Anisotropic chiral Rabi model: lowest level of a sector

A doublet (σz = ±1, σ₊ = σ₋† = |↑⟩⟨↓|) couples to untruncated oscillators a and b. In units of a's quantum,
H = a†a + b†b + 2.5σz + 0.6(aσ₊ + a†σ₋) + 0.4(b†σ₊ + bσ₋).
Enclose the lowest energy E among the states that H connects to |0,0,↓⟩ (no quanta in a, none in b).

Bounds are rounded outwards (lower ones down, upper ones up). Gaps, misses and percentage errors come from the printed numbers.

aσ₊ annihilates |0,0,↓⟩, and b†σ₊ and a†σ₋ alternately generate |0,0,↓⟩, |0,1,↑⟩, |1,1,↓⟩, |1,2,↑⟩, |2,2,↓⟩, …. In this chain d(n) = ⟨n|H|n⟩ and β(n) = ⟨n−1|H|n⟩², counting sites from 0.
|j,j,↓⟩: d(2j) = j + j − 2.5 = 2j − 2.5, β(2j) = 0.36j.
|j,j+1,↑⟩: d(2j+1) = j + (j+1) + 2.5 = 2j + 3.5, β(2j+1) = 0.16(j+1).
Thus d = −2.5, 3.5, −0.5, 5.5, 1.5, 7.5, 3.5, 9.5, … and β = 0, 0.16, 0.36, 0.32, 0.72, 0.48, 1.08, 0.64, ….

For any weight q > 0, a link can lower the energy by at most qψ(n)² + (β/q)ψ(n−1)², by a completed square. So H ≥ diag R, with R(n) = d(n) − q(n) − β(n+1)/q(n+1) and q(0) = 0. The weights q(2j) = 2j and q(2j+1) = 2(j+1) give
R(2j) = 2j − 2.5 − 2j − 0.08 = −2.58,
R(2j+1) = 2j + 3.5 − 2(j+1) − 0.18 = 1.32.
So R = −2.58, 1.32, −2.58, 1.32, −2.58, … and E ≥ R(0) = −2.58.

Now keep sites 0 to 3 exact. For the tail, q(2j) = 1.6j and q(2j+1) = 1.6(j+1) give
R(2j) = 2j − 2.5 − 1.6j − 0.1 = 0.4j − 2.6,
R(2j+1) = 2j + 3.5 − 1.6(j+1) − 0.225 = 0.4j + 1.675.
Beyond site 3, R(n) ≥ R(4) = −1.8 ≥ x = −2.5275, so there the pivots of H − x, eliminated inwards by p(n) = d(n) − x − β(n+1)/p(n+1), are at least q(n). From q(4) = 3.2, rounding down:
p(3): 8.0275 − 0.72/3.2 → 7.8025
p(2): 2.0275 − 0.32/7.8025 → 1.9864
p(1): 6.0275 − 0.36/1.9864 → 5.8462
p(0): 0.0275 − 0.16/5.8462 → 0.0001
All are positive, so E ≥ −2.5275. The state ψ = (100, −7, 2) has Σψ² = 10053 and Σdψ² = −25000 + 171.5 − 2 = −24830.5, and the links subtract 2(700√0.16 + 14√0.36) ≥ 576.8, so ⟨H⟩ ≤ (−24830.5 − 576.8)/10053 ≤ −2.5273.

The coupling lowers the level by S = d(0) − E ≈ 0.0274. Each row is a separate certificate, whose pivots keep more digits than the worked ones.
last site kept | lower (pivots) | upper (chain cut there) | gap/S | time
1 | −2.5276 | −2.5265 | 0.040 | 3 ms
2 | −2.527395 | −2.527351 | 0.0016 | 2 ms
3 | −2.52736853 | −2.52736803 | 1.8e-5 | 4 ms
4 | −2.527368431 | −2.527368420 | 4.0e-7 | 3 ms

The bound −2.58 misses by 192% of S, of which 35% is ⟨R⟩ − R(0) and 65% the dropped squares. Uncertified, ⟨a†a⟩ ≈ 4.27e-4, ⟨b†b⟩ ≈ 0.00509 and ⟨σz⟩ ≈ −0.991.

Second-order perturbation theory about site 0 gives −2.5 − 0.16/6 ≈ −2.5266667, which is too high by 2.6% of S. Fourth order adds (0.16/6²)(0.16/6 − 0.36/2) ≈ −0.0006815, and the sum, −2.5273482, is too high by 0.074% of S.

With the couplings scaled by λ, new round weights, and the miss and S taken from each row's upper bound:
λ | bound from the least R | E | its miss/S
0.25 | −2.50500 | [−2.50167, −2.50166] | 201%
0.5 | −2.52000 | [−2.50671, −2.50670] | 199%
1.5 | −2.6800 | [−2.5637, −2.5636] | 183%
2 | −2.820 | [−2.619, −2.618] | 171%
3 | −3.220 | [−2.814, −2.813] | 130%